He⁺ in a hard sphere with a rhombic field

In atomic units and without spin, H = ½p² − 2/r + 8(x² − y²) in the continuum ball r < 1, with ψ = 0 at its wall. Enclose E, the lowest level with L_z ≡ 0 mod 2, odd parity in y and odd parity in z. Levels are counted within that sector.

Bounds are rounded outwards (lower ones and floors down, upper ones up). Gaps come from the printed numbers.

Split off U = 8(x² − y²), which is at least −8 in the ball. The rest separates, and local energies bound its first levels:
level | orbital (m) | at least | with U = −8
1 | 4f (2) | 21.36 | 13.36
2 | 6h (2) | 40.98 | 32.98
3 | 6h (4) | 40.98 | 32.98
4 | 5f (2) | 50.52 | 42.52

Try f = r³(1 − r)Y(3, 2), where Y(ℓ, m) are normalized spherical harmonics with Condon–Shortley signs, taken real and going as sin mφ.
  (x² − y²)Y(3, 2) = r²[(2√33/33)Y(5, 4)], and ⟨r²⟩ = 15/26.
With ⟨½p²⟩ = 55/2 and ⟨1/r⟩ = 11/8, E ≤ 27.5 − 2.75 ≤ 24.75, and the variance is 388.1. Temple's bound E ≥ ⟨H⟩ − variance/(ρ − ⟨H⟩) needs a floor ρ under level 2 but above ⟨H⟩, and 32.98 is one.

To raise it, replace U by sU − 8(1 − s), so that every level rises with s. A floor ρ for one level then stays valid at larger s. There, each negative root of (H − ρ)v = μ(H − ρ)²v in a basis gives a floor ρ + 1/μ for one of the levels below (Lehmann). With 168 polynomials, and each s chosen beforehand from their Ritz values:
s | floor used | new floors, from level 1 | seconds, given the matrices
1 | 42.52 for level 4 | 21.26, 40.12, 41.69 | 0.01
With ρ = 40.12 as the floor for level 2, the single function f gives about 24.750 − 388.1/15.37, so E ≥ −1. Four orthogonal functions, each normalized, do better:
function | row of H | row of H² | coefficient
r³(1 − r)Y(3, 2) | 24.7500, 11.9696, 1.6773, 0 | 1000.670, 2042.686, 138.374, 70.318 | 100
r³(1 − r)(r − 3/4)Y(3, 2) | 11.9696, 63.9167, 0.8729, 1.3221 | 2042.686, 8212.938, 162.354, 303.130 | −25
r⁵(1 − r)Y(5, 4) | 1.6773, 0.8729, 50.0000, 25.0886 | 138.374, 162.354, 4234.701, 8123.234 | −6
r⁵(1 − r)(r − 13/16)Y(5, 4) | 0, 1.3221, 25.0886, 112.4615 | 70.318, 303.130, 8123.234, 28215.194 | 2
That mixture has ⟨H⟩ ≈ 227364.5571/10665 ≈ 21.3188, ⟨H²⟩ ≈ 4877180.246/10665 ≈ 457.307 and variance 2.82, so 21.16 ≤ E ≤ 21.32.

Lehmann's lower bound is Temple's for the best mixture. Here it and Ritz's upper bound use polynomials in r, x, y and z that vanish at the wall, and Δ ≈ 18.9 is the distance to level 2.
degree | functions | Lehmann from 32.98 | Lehmann from 40.12 | Ritz | gap/Δ | seconds, given the matrices
4 | 1 | −23 | −1 | 25 | 1.4 | 0.003
5 | 2 | 21.02 | 21.17 | 21.39 | 0.012 | 0.003
6 | 5 | 21.10 | 21.20 | 21.32 | 0.0063 | 0.003
7 | 8 | 21.257 | 21.2644 | 21.2678 | 1.8e-4 | 0.003
8 | 14 | 21.2648 | 21.26628 | 21.26700 | 3.8e-5 | 0.003
10 | 30 | 21.2667753 | 21.2667777 | 21.2667809 | 1.7e-7 | 0.004

The best function has ⟨x² − y²⟩ ≈ −0.0254 (f has 0), and its largest weights are 0.9948 on Y(3, 2), 0.0051 on Y(5, 4), 8.8e-6 on Y(7, 6) and 8.5e-6 on Y(5, 2) (uncertified).

Scaling the applied field:
factor | steps in s | level 2's floor before | after | lower | upper
0.1 | 0 | 40.18 | 40.18 | 21.3673 | 21.3674
0.3 | 1 | 38.58 | 40.74 | 21.3592 | 21.3593
0.7 | 1 | 35.38 | 40.39 | 21.3186 | 21.3187
1 | 1 | 32.98 | 40.12 | 21.2667 | 21.2668
1.3 | 2 | 30.58 | 38.92 | 21.1964 | 21.1966